Casimir bounds for Cu₄ as a square with coupled diagonals

All 4 sites are Cu²⁺ (s = 1/2). H = Σ J Sᵢ·Sⱼ over 6 bonds (model values, cm⁻¹):
J = 60 on 1–2, 1–4, 2–3, 3–4
J = 30 on 1–3, 2–4
Bound E₀, the lowest of its 16 energies, by splitting H into solvable pieces.

Bounds are rounded outwards (lower ones down, upper ones up). Gaps come from the printed bounds.

If H is a sum of pieces, E₀ is at least the sum of their lowest eigenvalues. S(A) sums the spins on the sites A, so S(A)² = Σ s(s+1) + 2Σ Sᵢ·Sⱼ. Two such spins of sizes a and b, coupled to c (written a ⊗ b → c), have S(A)·S(B) = [c(c+1) − a(a+1) − b(b+1)]/2. Images are under the 8 symmetries generated by (2 4) and (1 2)(3 4).

Minimizing each bond, E₀ ≥ −4×60×(1/2)×(1/2 + 1) − 2×30×(1/2)×(1/2 + 1) = −225. That would need S₁·S(2,3,4) = −3×0.75 = −2.25, below its minimum −1.25.

A star is a site with some of its neighbours. A linear program shares the couplings among stars:
  15 S₁·S(2,3,4) ≥ −15×(1/2)×(3/2 + 1) = −18.75; likewise S₂·S(1,3,4), S₃·S(1,2,4) and S₄·S(1,2,3)
  15 S₁·S(2,4) ≥ −15×(1/2)×(1 + 1) = −15; likewise S₂·S(1,3), S₃·S(2,4) and S₄·S(1,3)
Pairs in several pieces get their full J: 4×15 = 60 on 1–2; 2×15 = 30 on 1–3 (and pairs equivalent by symmetry). So E₀ ≥ −4×18.75 − 4×15 = −135. No weights do better: ⟨Sᵢ·Sⱼ⟩ = −0.5 on 1–2, 1–4, 2–3, 3–4; −0.25 on 1–3, 2–4 obeys all such inequalities at this energy. But it makes S(1,2,3,4)² = 3 + 2×(−4×0.5 − 2×0.25) = −2, below its minimum 0.

Adding triangles and tetrahedra:
  15 S(1,2,3,4)² ≥ 0
  15 S₁·S(2,4) ≥ −15×(1/2)×(1 + 1) = −15; likewise S₂·S(1,3), S₃·S(2,4) and S₄·S(1,3)
Pairs in several pieces get their full J: 30 + 2×15 = 60 on 1–2 (and pairs equivalent by symmetry). Subtract the squares' s(s+1) terms, 60×0.75 = 45. So E₀ ≥ −4×15 − 45 = −105.

Any state's mean energy bounds E₀ from above. A collinear state with 2, 4 down frustrates 1–3, 2–4 and gives −4×15 + 2×7.5 = −45. In a coupled state Sᵢ acts as gᵢS(A) (projection theorem), with g = 1 at first. Joining A to B adds the energy K times the product S(A)·S(B), where K = Σ J gᵢgⱼ over the bonds between them:
  Align S(1,3) to 1: g = 1/2, inner bonds 30×0.25 = 7.5.
  Align S(2,4) to 1: g = 1/2, inner bonds 30×0.25 = 7.5.
  S(1,3) with S(2,4), 1 ⊗ 1 → 0: product (0 − 2 − 2)/2 = −2, K = 4×60×(1/2)×(1/2) = 60, energy −120.
So E₀ ≤ 2×7.5 − 120 = −105, with S = 0.

method | certified E₀ | relative gap to −105.00
6 bonds | ≥ −225.00 | 114%
+ 16 stars | ≥ −135.00 | 29%
+ 5 triangles and tetrahedra | ≥ −105.00 | 0
SDP, ⟨O†O⟩ ≥ 0 for O linear in the spins (2 moments, <0.1 s) | ≥ −135.01 | 29%
SDP, O quadratic (4 moments, <0.1 s) | ≥ −105.0001 | <0.001%
collinear | ≤ −45.00 | 57%
coupled | ≤ −105.00 | 0

The bounds meet: E₀ = −105 cm⁻¹ exactly, and the coupled state minimizes every piece of the last split at once.